Moment hierarchy for the spin-1 Heisenberg model on the bond-decorated kagome lattice

Spins 1 sit on the infinite kagome lattice with an extra site on every bond. Its 2D cell has nine sites (A1 to A3, B1 to B6), and B2(0,−1) is B2 shifted by (0,−1) cells. Each cell's twelve bonds are equivalent, with J = 1: A1–B1, A1–B2, A1–B4, A1–B5, A2–B1, A2–B2(0,−1), A2–B3, A2–B6(−1,0), A3–B3, A3–B4, A3–B5(1,−1), A3–B6.
H = Σ J Sᵢ·Sⱼ counts each bond once, with ħ = 1. Bound the ground-state energy per site, e.

Bounds and proved ranges are rounded outwards (lower ends down, upper ends up). Gaps and percentages come from the printed numbers.

Let c be the mean of ⟨S·S⟩ over the bonds. Then e = (4/3)c. Squares give a first bound. Their four-spin terms cancel by S×S = iS, and an unbonded pair is given its extreme S·S.
Let S be A1's spin, and L the sum over B1, B2, B4, B5. For U = −5S − L + iS×L and V = 5 + S·L,
  0 ≤ U†·U + V² = 75 + 27S·L + 3L².
On average S·L = 4c and L² ≤ 20, so 108c ≥ −135.
Multiplying by 1/81 gives e ≥ −1.6667.

Any state bounds e from above. These repeat a unit along the given cell vectors, perhaps with commuting or disjoint gates on top, so that interval arithmetic can evaluate them on the infinite lattice.
optimized unit | repeated by | e ≤
nine unentangled spins | (1,0) (0,1) | −1.3333
nine spins with 12 commuting gates exp(−iθSᶻSᶻ), one a bond, in local axes | (1,0) (0,1) | −1.5732
one 10-site, one 9-site and one 8-site cluster | (1,1) (1,−2) | −1.5393
one 9-site cluster joined by two 3-site gates | (1,0) (0,1) | −1.6103

The matrix ⟨P†Q⟩ over any list of operators is positive semidefinite in every state. A ground state averaged over symmetries keeps its energy, so entries can be equated under translations and 12 point operations, and many vanish or coincide by spin symmetries and time reversal. Optimizing over the remaining entries, or moments, is a semidefinite program, whose dual certificate is verified in interval arithmetic. Lists are centred on A1 and B1, with 1 included, and reach is the sum of an operator's sites' distances from the centre, in bonds. For example, with A1, B1, B2 as sites 0 to 2, the matrix's real part, summed over components, includes
P \ Q | S₀ | S₁ | S₂ | iS₀×S₁ | iS₀×S₂
S₀ | 2 | c | c | −c | −c
S₁ | c | 2 | ⟨S₁·S₂⟩ | c | 0
S₂ | c | ⟨S₁·S₂⟩ | 2 | 0 | c
iS₀×S₁ | −c | c | 0 | 4 − c − ⟨(S₀·S₁)²⟩ | 2⟨S₁·S₂⟩ − Re⟨(S₀·S₁)(S₀·S₂)⟩
iS₀×S₂ | −c | 0 | c | 2⟨S₁·S₂⟩ − Re⟨(S₀·S₁)(S₀·S₂)⟩ | 4 − c − ⟨(S₀·S₂)²⟩

rung | operators added (how many at each centre) | moments | e ≥ | relative gap to −1.6103 | seconds
1 | Sᵢ to reach 1 (5+3) | 5 | −2.6667 | 66% | <0.1
2 | Sᵢ to reach 6 (61+60) | 114 | −2.6667 | 66% | <0.1
3 | Sᵢ·Sⱼ on bonds to reach 7 (28+28) | 184 | −2.6667 | 66% | <0.1
4 | Sᵢ×Sⱼ on bonds to reach 7 (28+28) | 314 | −1.7126 | 6.4% | 0.2
5 | rank-2 SᵢSⱼ on bonds to reach 7 (28+28) | 314 | −1.7126 | 6.4% | 0.2
6 | products of spins two steps apart to reach 4 (72+60) | 839 | −1.6340 | 1.5% | 0.5
7 | three-spin products to reach 3 (40+28) | 1304 | −1.6243 | 0.87% | 1
8 | Sᵢ to reach 8 (109+107); Sᵢ·Sⱼ on bonds to reach 11 (68+68); Sᵢ×Sⱼ on bonds to reach 11 (68+68); rank-2 SᵢSⱼ on bonds to reach 11 (68+68); products of spins two steps apart to reach 8 (216+183); three-spin products to reach 7 (96+80) | 4395 | −1.6232 | 0.80% | 24
Rank 2 is the symmetric traceless part of the tensor product, and pairs two steps apart get all three products. Three-spin products live on connected triples, as Sᵢ(Sⱼ·Sₖ) and Sᵢ·(Sⱼ×Sₖ). The levels of a four-arm star require 4c ≥ −5, but rungs 1, 2, 3, 4 and 5 have −8.000, −8.000, −8.000, −5.138 and −5.138. Rung 6 has −4.902.

Starting from rung 7's −1.6243, each group of operators is either dropped or extended by one shell, and the extensions' gains were used to choose rung 8:
operators | e ≥ if dropped | next reach (how many) | moments | e ≥ if extended
Sᵢ | −1.6650 | 7 (91+75) | 1497 | −1.6242
Sᵢ·Sⱼ on bonds | −1.6306 | 9 (52+38) | 1403 | −1.6242
Sᵢ×Sⱼ on bonds | −1.7338 | 9 (52+38) | 1502 | −1.6241
rank-2 SᵢSⱼ on bonds | −1.6243 | 9 (52+38) | 1601 | −1.6243
products of spins two steps apart | −1.6301 | 6 (132+114) | 1751 | −1.6238
three-spin products | −1.6340 | 5 (40+52) | 1576 | −1.6241
Dropping Sᵢ×Sⱼ on bonds costs most, 0.1095 or 782% of that rung's gap. Of the extensions that were run, that of products of spins two steps apart gains most, 0.0005 or 3.6% of that rung's gap. Adding products of spins two steps apart gained 0.0786 at first, but only 0.0058 of that is lost by dropping them now.

Rung 8 raises the −1.6667 worked out above to −1.6232, with a separate certificate that isn't printed. So −1.6232 ≤ e ≤ −1.6103, which is 0.2770 to 0.2899 below the unentangled state's −1.3333. Quantum Monte Carlo on 900 sites at temperature 1/20 gives an uncertified −1.6142 ± 0.0002, 70% of the way from the lower bound to the upper. Minimizing and maximizing a mean under rung 7 and e ≤ −1.6103 bounds it too.
symmetry-averaged mean | rung 8, uncertified | proved range
S·S on A1–A2 (2 steps) | 0.775 | 0.644 to 0.881 (valid, but the solve stopped short)
S·S on A1–B3 (3 steps) | −0.810 | −0.981 to −0.623
S·S on A1–B6 (3 steps) | −0.778 | −0.936 to −0.582
S·S on A1–A2(1,0) (4 steps) | 0.668 | 0.349 to 0.895
S·S on A1–A1(0,1) (4 steps) | 0.668 | 0.346 to 0.894